Casimir bounds for Cu₁₄ as a ring of 14 with third-neighbour bonds

All 14 sites are Cu²⁺ (s = 1/2). H = Σ J Sᵢ·Sⱼ over 28 bonds (model values, cm⁻¹):
J = 60 on 1–2, 1–14, 2–3, 3–4, 4–5, 5–6, 6–7, 7–8, 8–9, 9–10, 10–11, 11–12, 12–13, 13–14
J = 20 on 1–4, 1–12, 2–5, 2–13, 3–6, 3–14, 4–7, 5–8, 6–9, 7–10, 8–11, 9–12, 10–13, 11–14
Bound E₀, the lowest of its 16,384 energies, by splitting H into solvable pieces.

Bounds are rounded outwards (lower ones down, upper ones up). Gaps, the slack and its shares come from the printed numbers.

If H is a sum of pieces, E₀ is at least the sum of their lowest eigenvalues. S(A) sums the spins on the sites A, so S(A)² = Σ s(s+1) + 2Σ Sᵢ·Sⱼ. Two such spins of sizes a and b, coupled to c (written a ⊗ b → c), have S(A)·S(B) = [c(c+1) − a(a+1) − b(b+1)]/2. Images are under the 28 symmetries generated by (2 14)(3 13)(4 12)(5 11)(6 10)(7 9) and (1 2 3 4 5 6 7 8 9 10 11 12 13 14).

Minimizing each bond, E₀ ≥ −14×60×(1/2)×(1/2 + 1) − 14×20×(1/2)×(1/2 + 1) = −840. That would need S₁·S(2,4,12,14) = −4×0.75 = −3, below its minimum −1.5.

A star is a site with some of its neighbours. A linear program shares the couplings among stars:
  10 S₁·S(2,4,12,14) ≥ −10×(1/2)×(2 + 1) = −15 [14 images]
  20 S₁·S(2,14) ≥ −20×(1/2)×(1 + 1) = −20 [14 images]
Pairs in several pieces get their full J: 2×20 + 2×10 = 60 on 1–2; 2×10 = 20 on 1–4 (and pairs equivalent by symmetry). So E₀ ≥ −14×15 − 14×20 = −490. Bicliques such as S(1,3)·S(2,4,14) gain nothing.

Any state's mean energy bounds E₀ from above. A collinear state with 2, 4, 6, 8, 10, 12, 14 down satisfies every bond and gives −14×15 − 14×5 = −280. In a coupled state Sᵢ acts as gᵢS(A) (projection theorem), with g = 1 at first. Joining A to B adds the energy K times the product S(A)·S(B), where K = Σ J gᵢgⱼ over the bonds between them:
  Align S(1,13) to 1: g = 1/2.
  Align S(2,4) to 1: g = 1/2.
  S(2,4) with S₃, 1 ⊗ 1/2 → 1/2: product (0.75 − 2 − 0.75)/2 = −1, K = 2×60×(1/2) = 60, energy −60; g scales by (2 − 1)/0.75 = 4/3 and −1/3.
  S(1,13) with S₁₄, 1 ⊗ 1/2 → 1/2: product (0.75 − 2 − 0.75)/2 = −1, K = 2×60×(1/2) = 60, energy −60; g scales by (2 − 1)/0.75 = 4/3 and −1/3.
  S(2,3,4) with S₆, 1/2 ⊗ 1/2 → 1: product (2 − 0.75 − 0.75)/2 = 0.25, K = 20×(−1/3) = −20/3, energy −5/3; g scales by 1/2 and 1/2.
  S(2,3,4,6) with S₅, 1 ⊗ 1/2 → 1/2: product (0.75 − 2 − 0.75)/2 = −1, K = 20×(1/3) + 60×(1/3) + 60×(1/2) = 170/3, energy −170/3; g scales by (2 − 1)/0.75 = 4/3 and −1/3.
  S(2…6) with S₈, 1/2 ⊗ 1/2 → 1: product (2 − 0.75 − 0.75)/2 = 0.25, K = 20×(−1/3) = −20/3, energy −5/3; g scales by 1/2 and 1/2.
  S(2…6,8) with S₇, 1 ⊗ 1/2 → 1/2: product (0.75 − 2 − 0.75)/2 = −1, K = 20×(2/9) + 60×(1/3) + 60×(1/2) = 490/9, energy −490/9; g scales by (2 − 1)/0.75 = 4/3 and −1/3.
  S(2…8) with S₁₀, 1/2 ⊗ 1/2 → 1: product (2 − 0.75 − 0.75)/2 = 0.25, K = 20×(−1/3) = −20/3, energy −5/3; g scales by 1/2 and 1/2.
  S(1,13,14) with S₁₁, 1/2 ⊗ 1/2 → 1: product (2 − 0.75 − 0.75)/2 = 0.25, K = 20×(−1/3) = −20/3, energy −5/3; g scales by 1/2 and 1/2.
  S(1,11,13,14) with S₁₂, 1 ⊗ 1/2 → 1/2: product (0.75 − 2 − 0.75)/2 = −1, K = 20×(1/3) + 60×(1/2) + 60×(1/3) = 170/3, energy −170/3; g scales by (2 − 1)/0.75 = 4/3 and −1/3.
  S(1,11,12,13,14) with S₉, 1/2 ⊗ 1/2 → 1: product (2 − 0.75 − 0.75)/2 = 0.25, K = 20×(−1/3) = −20/3, energy −5/3; g scales by 1/2 and 1/2.
  S(1,9,11,12,13,14) with S(2…8,10), 1 ⊗ 1 → 0: product (0 − 2 − 2)/2 = −2, K = 60×(4/27)×(2/9) + 2×20×(4/27)×(2/9) + 2×20×(2/9)×(1/2) + 2×60×(1/3)×(1/2) + 60×(1/2)×(1/2) + 20×(1/3)×(1/3) + 20×(−1/9)×(−2/27) = 3655/81, energy −7310/81.
So E₀ ≤ −2×60 − 5×5/3 − 2×170/3 − 490/9 − 7310/81 = −31295/81, with S = 0.

method | certified E₀ | relative gap to −430.91
28 bonds | ≥ −840.00 | 95%
+ 154 stars | ≥ −490.00 | 14%
+ 42 bicliques | ≥ −490.00 | 14%
+ mixtures of S(A)², S(B)², S(A)·S(B) on pairs, ≤ 6 connected sites, stars or bicliques (<0.1 s) | ≥ −490.00 | 14%
SDP, ⟨O†O⟩ ≥ 0 for O linear in the spins (7 moments, <0.1 s) | ≥ −840.01 | 95%
SDP, O quadratic (145 moments, 0.2 s) | ≥ −434.35 | 0.80%
collinear | ≤ −280.00 | 35%
coupled | ≤ −386.35 | 10%
diagonalization (blocks ≤ 1001, 0.8 s) | −430.92 to −430.91 | 0

Uncertified ⟨Sᵢ·Sⱼ⟩, averaged over images, in the ground state (coupled state in brackets): −0.435 (−0.409) on 1–2, −0.233 (−0.151) on 1–4. The last split's slack, −430.91 + 490 = 59.09, divides among its pieces by how far their means in that state (from unrounded correlations) exceed their minima:
piece | mean | minimum | share with images
20 S₁·S(2,14) | −17.42 | −20 | 61%
10 S₁·S(2,4,12,14) | −13.36 | −15 | 39%

Diagonalization finds S = 0 for the ground state. It puts other total spins, led by 1, above −403.92, so at least 26.99 cm⁻¹ higher.